A sum of squares for the XY model on an infinite stub chain

Each site has a spin ½ with Pauli matrices X, Y, Z, and a string is a product of these. H is the sum of h over all shifts of the site numbers by multiples of 3. Enclose the ground-state energy per cell, e₀, for
  h = 4X₁X₂ + 4X₁X₃ + 2X₃X₄ + 4Y₁Y₂ + 2Y₁Y₃ + Y₃Y₄

Bounds are rounded outwards (lower ones down, upper ones up). Unless stated otherwise, percentages come from the rounded numbers as printed.

Giving each term its own lowest eigenvalue, e₀ ≥ −17. The aim is to write the energy as a constant plus squares A†A, whose means cannot be negative. H is unchanged by shifts. Average the ground state over them, and write ≃ between operators that then have equal means. In A†A, two strings with real coefficients leave a cross term only if they commute, and a relative factor i reverses that. Take
  A₁ = 3X₁X₂ + 2Y₁Y₃ − 3Y₃Y₄ − 3X₄X₅ + 2iX₁Z₃Y₄
    A₁†A₁ = 35 − 18X₁X₂Y₃Y₄ − 18X₁X₂X₄X₅ − 12Y₁Y₄ − 12Y₁Y₃X₄X₅ + 12X₁X₃ + 12X₁Z₃Z₄X₅
  A₂ = 5 + 3X₁X₂ + 2Y₁Y₃ + Y₃Y₄ + X₄X₅
    A₂² = 40 + 30X₁X₂ + 20Y₁Y₃ + 10Y₃Y₄ + 10X₄X₅ + 6X₁X₂Y₃Y₄ + 6X₁X₂X₄X₅ + 4Y₁Y₄ + 4Y₁Y₃X₄X₅ ≃ 40 + 40X₁X₂ + 20Y₁Y₃ + 10Y₃Y₄ + 6X₁X₂Y₃Y₄ + 6X₁X₂X₄X₅ + 4Y₁Y₄ + 4Y₁Y₃X₄X₅
  A₃ = 9 + 12X₁X₃ + 7iZ₁Y₂X₃ + iY₃Z₄X₅
    A₃†A₃ = 275 + 216X₁X₃ + 168Y₁Y₂ − 24X₁Z₃Z₄X₅
  A₄ = 5X₃ + 6X₄ + 3iZ₄Y₅
    A₄†A₄ = 70 + 60X₃X₄ + 36Y₄Y₅ ≃ 70 + 60X₃X₄ + 36Y₁Y₂
Let W = 2A₁†A₁ + 6A₂² + A₃†A₃ + 2A₄†A₄, and compare it with the energy term by term:
operator | coefficient in W | in 60h
X₁X₂ | 6·40 = 240 | 240
X₁X₃ | 2·12 + 216 = 240 | 240
X₃X₄ | 2·60 = 120 | 120
Y₁Y₂ | 168 + 2·36 = 240 | 240
Y₁Y₃ | 6·20 = 120 | 120
Y₃Y₄ | 6·10 = 60 | 60
X₁X₂Y₃Y₄ | 2·(−18) + 6·6 = 0 | 0
X₁X₂X₄X₅ | 2·(−18) + 6·6 = 0 | 0
Y₁Y₄ | 2·(−12) + 6·4 = 0 | 0
Y₁Y₃X₄X₅ | 2·(−12) + 6·4 = 0 | 0
X₁Z₃Z₄X₅ | 2·12 − 24 = 0 | 0
1 | 2·35 + 6·40 + 275 + 2·70 = 725 | 0
So 60h ≃ W − 725. As ⟨W⟩ ≥ 0, e₀ ≥ −145/12 ≥ −12.0834.

For an upper bound, take the state (unnormalized, with Z = 1 on ↑), repeated every three sites:
  2|↑↑↑⟩ + 4|↑↑↓⟩ + 5|↑↓↑⟩ + 6|↑↓↓⟩ − 6|↓↑↑⟩ − 5|↓↑↓⟩ − 4|↓↓↑⟩ − 2|↓↓↓⟩ on sites 1, 2 and 3, with ⟨X₁⟩ = −64/81, ⟨Y₁⟩ = ⟨Y₃⟩ = 0, ⟨X₃⟩ = 76/81, ⟨X₁X₂⟩ = −76/81, ⟨X₁X₃⟩ = −68/81, ⟨Y₁Y₂⟩ = −44/81, ⟨Y₁Y₃⟩ = −28/81
A term's mean is the product of its parts' means in the blocks. This gives ⟨h⟩ = 4·(−76/81) + 4·(−68/81) + 2·(76/81)·(−64/81) + 4·(−44/81) + 2·(−28/81) ≤ −11.4580.

Hence −12.0834 ≤ e₀ ≤ −11.4580, a gap of 5.5% of the trial energy's depth below the spectrum's mean (at 0). A ring of 12 sites gives −11.551 (uncertified). Of the unrounded lower bound's slack in that ring, in shares rounded to add up, the squares in turn hold 26%, 44%, 6%, 24%.